First hole band in a continuum model of alternately twisted trilayer WSe₂ at 4.5°, with a 20 meV bias

Take a moiré period of 4.2 nm and a mass of 0.43 mₑ, rounded so that a wave p = (h, j), in reciprocal vectors 60° apart, costs 264|p|² = 264(h² + hj + j²) meV. Summing over g = (1, 0), (−1, 1), (0, −1), and with illustrative couplings, one valley's holes see −30 Σ cos(g·r + 128°) + 10 in layer 1, −60 Σ cos(g·r − 128°) in layer 2 and −30 Σ cos(g·r + 128°) − 10 in layer 3. Tunnelling out of layer 2 multiplies by −9 Σ exp(iq·r), over q = (−1/3, −1/3), (2/3, −1/3), (−1/3, 2/3). Bloch vector k has p = k + G + K in layers 1 and 3 and k + G − K in layer 2, with K = (1/3, 1/3). G is any reciprocal vector. With bands E₁(k) ≤ E₂(k) ≤ …, bound the first one's width W and the gap Δ = min E₂ − max E₁, and test whether the band is topological.

Bounds not marked as approximate are rounded outwards (lower ones down, upper ones up), scaled squared distances up and margins down. Percentages and bounds on W and Δ come from the printed numbers.

The potential is at least −178.3 and the tunnelling at most 38.2 in norm, so H ≥ 264|p|² − 216.5. Using that on the waves beyond a cutoff, in the Schur complement, gives a lower matrix to set against Ritz's. At Γ and ±K, combine each wave with its turns by 120°, which takes (1, 0) to (−1, 1), and by 240°, weighted by 1, ωᵐ and ω²ᵐ, with ω = exp(2πi/3). H conserves this rotation index m, and the waves with |p|² ≤ 1/3 give these small matrices:

k | m | layer: diagonal entry | size of coupling | lowest level ≤ | with more waves
Γ | 0 | 1: 88 + 10 − 30 cos 128° ≈ 116.47; 2: 88 − 60 cos 128° ≈ 124.94; 3: 88 − 10 − 30 cos 128° ≈ 96.47 | 18, 18 | 85.4 | [82.9, 83.0]
Γ | 1 | 1: 88 + 10 − 30 cos 248° ≈ 109.24; 2: 88 − 60 cos 248° ≈ 110.48; 3: 88 − 10 − 30 cos 248° ≈ 89.24 | 9, 9 | 85.5 | [81.7, 81.8]
Γ | 2 | 1: 88 + 10 − 30 cos 8° ≈ 68.29; 2: 88 − 60 cos 8° ≈ 28.58; 3: 88 − 10 − 30 cos 8° ≈ 48.29 | 9, 9 | 23.6 | [11.2, 11.3]
K | 0 | 1: 88 + 10 − 30 cos 128° ≈ 116.47; 2: 0; 3: 88 − 10 − 30 cos 128° ≈ 96.47 | 9√3, 9√3 | −4.4 | [−26.5, −26.4]
K | 1 | 1: 88 + 10 − 30 cos 8° ≈ 68.29; 3: 88 − 10 − 30 cos 8° ≈ 48.29 | 0 | 48.3 | [43.7, 43.8]
K | 2 | 1: 88 + 10 − 30 cos 248° ≈ 109.24; 3: 88 − 10 − 30 cos 248° ≈ 89.24 | 0 | 89.3 | [86.7, 86.8]
−K | 0 | 1: 10; 2: 88 − 60 cos 128° ≈ 124.94; 3: −10 | 9√3, 9√3 | −11.9 | [−17.3, −17.2]
−K | 1 | 2: 88 − 60 cos 8° ≈ 28.58 | – | 28.6 | [12.7, 12.8]
−K | 2 | 2: 88 − 60 cos 248° ≈ 110.48 | – | 110.5 | [102.0, 102.1]

In the whole zone |k| ≤ 1/√3, and one lower matrix serves for all levels below 47 if the omitted waves lie higher:

waves | omitted waves at least | upper − lower for E₁ and E₂ at the corners
36 | 264(√(13/3) − 1/√3)² − 216.5 ≈ 381 | up to about 0.56
63 | 264(√(19/3) − 1/√3)² − 216.5 ≈ 776 | up to about 0.049
108 | 264(√(31/3) − 1/√3)² − 216.5 ≈ 1620 | up to about 0.00021

The rotations and a mirror with complex conjugation leave 1/6 of the zone, a triangle with corners Γ = (0, 0), K′ = (2/3, −1/3) and K = (1/3, 1/3) (K′ is equivalent to −K). Cut it into cells, and let μ ≤ E₁ be the lower matrix's least eigenvalue. For any point c, μ − 264|k − c|² is concave in k, so its least value at the corners bounds the whole cell. With rounded entries, four triangles give E₁ ≥ −32.6:

corners | μ there | c | 264 × squared distance to c | least difference
Γ, (1/3, −1/6), (1/6, 1/6) | 11.2, 0.7, −10.4 | (0.21, 0.08) | 17.8, 12.1, 1.5 | −11.9
(1/6, 1/6), (1/3, −1/6), K | −10.4, 0.7, −26.5 | (0.33, 0.19) | 8.2, 33.3, 5.6 | −32.6
(1/3, −1/6), (1/2, 0), K | 0.7, −11.5, −26.5 | (0.33, 0.19) | 33.3, 8.7, 5.6 | −32.6
(1/3, −1/6), K′, (1/2, 0) | 0.7, −17.3, −11.5 | (0.61, −0.21) | 17.6, 3.1, 8.8 | −20.4

From above, freeze each cell's lowest state at its centre. Its energy is convex in k, so the corners prove E₁ ≤ 23.3:

corners | frozen state's energy there
Γ, (1/3, −1/6), (1/6, 1/6) | 23.3, 12.2, 0.3
(1/6, 1/6), (1/3, −1/6), (1/3, 1/12) | −7.5, 17.3, −12.5
(1/6, 1/6), (1/3, 1/12), K | −8.7, −13.4, −24.2
(1/3, −1/6), K′, K | 10.8, 15.3, 11.2

E₂ is bounded from below like E₁, after adding to the lower matrix a large multiple of the projector on the centre's lowest state, which has rank one. Conversely, E₁ ≤ −26.441 at K, E₁ ≥ 11.246 at Γ and E₂ ≤ 0.818 at about (0.538, −0.076), found by the bisection below, so Δ ≤ −10.428 and W ≥ 37.687. The slack is the distance to that, as a share of it. Now bisect the worst cell repeatedly, each half keeping its parent's bound if that is better. Here the corner values and distances aren't rounded.

triangles, at most | min E₁ ≥ | max E₁ ≤ | min E₂ ≥ | W ≤ | slack | time
4 | −32.2 | 23.3 | −8.8 | 55.5 | 47% | 0.3 s
16 | −26.5 | 12.5 | 0.3 | 39.0 | 3.5% | 1.2 s
64 | −26.455 | 11.247 | 0.814 | 37.702 | 0.040% | 3.6 s

So 37.687 ≤ W ≤ 37.702 and −10.433 ≤ Δ ≤ −10.428 meV. The bands overlap in energy, so these bounds don't show that band 1 is separate, or decide its Chern number.

As the phase varies from its 128°, these are the lowest state's m and the least margin by which it lies below the next:

phase | Γ | K | −K
10° | 0, by 52 | 0, by 80 | 0, by 22
40° | 0, by 44 | 0, by 81 | 0, by 21
70° | 2, by 3.8 | 0, by 77 | 0, by 20
100° | 2, by 31 | 0, by 71 | 0, by 20
130° | 2, by 33 | 0, by 70 | 0, by 20
160° | 2, by 25 | 0, by 72 | 0, by 19

So bands 1 and 2 touch at Γ between 40 and 70°.